The order of the low levels of He₃H⁵⁺ (75° rhombus, R = 1.25 bohr)

Two electrons move in the continuum around fixed nuclei: He(1), He(2), He(3) and H go round a rhombus of side R, whose angle at He(1) is 75°, where R = 1.25. In atomic units Ĥ = h₁ + h₂ + 1/r₁₂, with h = −∇²/2 − 2/r_He(1) − 2/r_He(2) − 2/r_He(3) − 1/r_H. Energies omit the nuclear repulsion, 2·2/1.25 + 2·4/1.25 + 2/1.522 + 4/1.983 ≈ 12.931. The point group is C2v, with He(1) at (0, 0.99, −0.11), He(2) at (0, 0, 0.65), He(3) at (0, −0.99, −0.11) and H at (0, 0, −0.87). Levels are numbered 1¹A₁, 2¹A₁, … in each sector. How much of their order can be proved?

Bounds are rounded outwards (lower ones down, upper ones up). Gaps come from the printed numbers.

The states of h below −1.24 are counted by the eigenvalues above 1 of its Birman–Schwinger kernel. Expanding that in 2024 Sturmians, with a bound on the rest, shows that eigenvalue number 29 is at most 0.961, so there are only 28: 12×a₁ + 7×b₂ + 6×b₁ + 3×a₂. Gaussian orbitals |i⟩ approximate those, and 3×b₂ + 4×a₁ + a₂ + b₁ more allow for correlation. Bounds on their residuals prove h ≥ Σ eᵢ|i⟩⟨i| − 1.24(1 − P), where P projects on all 37. These are the main ones used below, with their radius about the centre of charge, their mean inverse distance from each kind of centre (which shows where they sit) and their e:

orbital | √⟨r²⟩ | ⟨1/r_He(1)⟩ | ⟨1/r_He(2)⟩ | ⟨1/r_H⟩ | e
1a₁ | 0.913 | 1.07 | 1.58 | 0.89 | −6.328
1b₂ | 1.18 | 1.41 | 0.83 | 0.79 | −5.136
2a₁ | 1.15 | 0.94 | 1.54 | 0.98 | −4.600
3a₁ | 1.38 | 1.02 | 0.74 | 1.18 | −3.515
1b₁ | 1.4 | 0.71 | 0.83 | 0.72 | −3.482
4a₁ | 1.9 | 0.60 | 0.70 | 0.64 | −2.802
2b₂ | 1.7 | 0.69 | 0.73 | 0.63 | −2.662

Without repulsion a configuration has its bare energy, the sum of its e. A state with an electron outside P is only known to lie above −6.328 − 1.24 = −7.568, a ceiling on every bound from these orbitals. Bazley's projection restores part of the repulsion: by Cauchy–Schwarz, 1/r₁₂ is at least the operator that is (Q r₁₂ Q)⁻¹ on a set Q of configurations and 0 elsewhere, so that replacement lowers every level. Here Q holds all 1369 products, and the true Ĥ in the same space gives upper bounds (51 s). Each gap is relative to the level's distance below the one-electron ion at −6.326.

level | leading configuration (uncertified) | its bare energy | lower | upper | gap
1¹A₁ | (1a₁)² 96% | −6.328 − 6.328 = −12.656 | −11.666 | −11.615 | 0.96%
1³B₂ | 1a₁ 1b₂ 99% | −6.328 − 5.136 = −11.464 | −10.804 | −10.789 | 0.34%
1¹B₂ | 1a₁ 1b₂ 96% | −6.328 − 5.136 = −11.464 | −10.449 | −10.382 | 1.7%
1³A₁ | 1a₁ 2a₁ 99% | −6.328 − 4.600 = −10.928 | −10.213 | −10.197 | 0.41%
2¹A₁ | 1a₁ 2a₁ 85% | −6.328 − 4.600 = −10.928 | −9.922 | −9.854 | 1.9%
3¹A₁ | (1b₂)² 62% | −5.136 − 5.136 = −10.272 | −9.445 | −9.394 | 1.7%
2³A₁ | 1a₁ 3a₁ 99% | −6.328 − 3.515 = −9.843 | −9.176 | −9.141 | 1.2%
1³B₁ | 1a₁ 1b₁ 98% | −6.328 − 3.482 = −9.810 | −9.156 | −9.126 | 1.1%
2³B₂ | 1b₂ 2a₁ 99% | −5.136 − 4.600 = −9.736 | −9.073 | −9.056 | 0.62%
1¹B₁ | 1a₁ 1b₁ 96% | −6.328 − 3.482 = −9.810 | −9.050 | −8.981 | 2.6%
4¹A₁ | 1a₁ 3a₁ 69% | −6.328 − 3.515 = −9.843 | −8.989 | −8.871 | 4.6%
2¹B₂ | 1b₂ 2a₁ 87% | −5.136 − 4.600 = −9.736 | −8.915 | −8.874 | 1.6%
3³A₁ | 1a₁ 4a₁ 97% | −6.328 − 2.802 = −9.130 | −8.583 | −8.570 | 0.58%
5¹A₁ | 1a₁ 4a₁ 91% | −6.328 − 2.802 = −9.130 | −8.525 | −8.489 | 1.7%
3³B₂ | 1a₁ 2b₂ 97% | −6.328 − 2.662 = −8.990 | −8.394 | −8.375 | 0.93%

The same calculation puts every other level at −8.365 or above, so exactly 8·1 + 7·3 = 29 states lie lower, counting each level's spin and spatial degeneracy. The proved order is 1¹A₁ < 1³B₂ < 1¹B₂ < 1³A₁ < 2¹A₁ < 3¹A₁ < {2³A₁, 1³B₁} < 2³B₂ < {1¹B₁, 4¹A₁, 2¹B₂} < 3³A₁ < 5¹A₁ < 3³B₂, with chains of overlapping enclosures in braces. Within braces, 1¹B₁ lies below 2¹B₂. Repulsion puts 2³B₂ below 4¹A₁, although 1b₂ 2a₁ starts 0.107 above 1a₁ 3a₁.

Separate Temple–Lehmann bounds with correlated Gaussians narrow 1¹A₁ to [−11.6205625, −11.6205049], 1³B₂ to [−10.7899990, −10.7899574], 1¹B₂ to [−10.3891148, −10.3890386], 2¹A₁ to [−9.8640, −9.8616], 3¹A₁ to [−9.4029, −9.3993] and 4¹A₁ to [−8.902, −8.891]. That sharpens the order to 1¹A₁ < 1³B₂ < 1¹B₂ < 1³A₁ < 2¹A₁ < 3¹A₁ < {2³A₁, 1³B₁} < 2³B₂ < 1¹B₁ < {2¹B₂, 4¹A₁} < 3³A₁ < 5¹A₁ < 3³B₂.

Where one configuration makes up at least half of both a triplet and a singlet of the same symmetry, the best of these enclosures test Hund's rule. The means are those of the pure configuration in each spin:

configuration | levels | ⟨r₁₂⟩ | ⟨1/r₁₂⟩ | singlet − triplet | lower level
1a₁ 1b₂ | 1³B₂, 1¹B₂ | 1.65, 1.12 | 0.687, 1.18 | [0.4008426, 0.4009604] | triplet
1a₁ 2a₁ | 1³A₁, 2¹A₁ | 1.52, 1.15 | 0.744, 1.22 | [0.3330, 0.3514] | triplet
1a₁ 3a₁ | 2³A₁, 4¹A₁ | 1.60, 1.52 | 0.714, 0.896 | [0.239, 0.285] | triplet
1a₁ 1b₁ | 1³B₁, 1¹B₁ | 1.64, 1.44 | 0.703, 0.888 | [0.076, 0.175] | triplet
1b₂ 2a₁ | 2³B₂, 2¹B₂ | 1.67, 1.39 | 0.689, 0.960 | [0.141, 0.199] | triplet
1a₁ 4a₁ | 3³A₁, 5¹A₁ | 1.99, 1.94 | 0.584, 0.703 | [0.045, 0.094] | triplet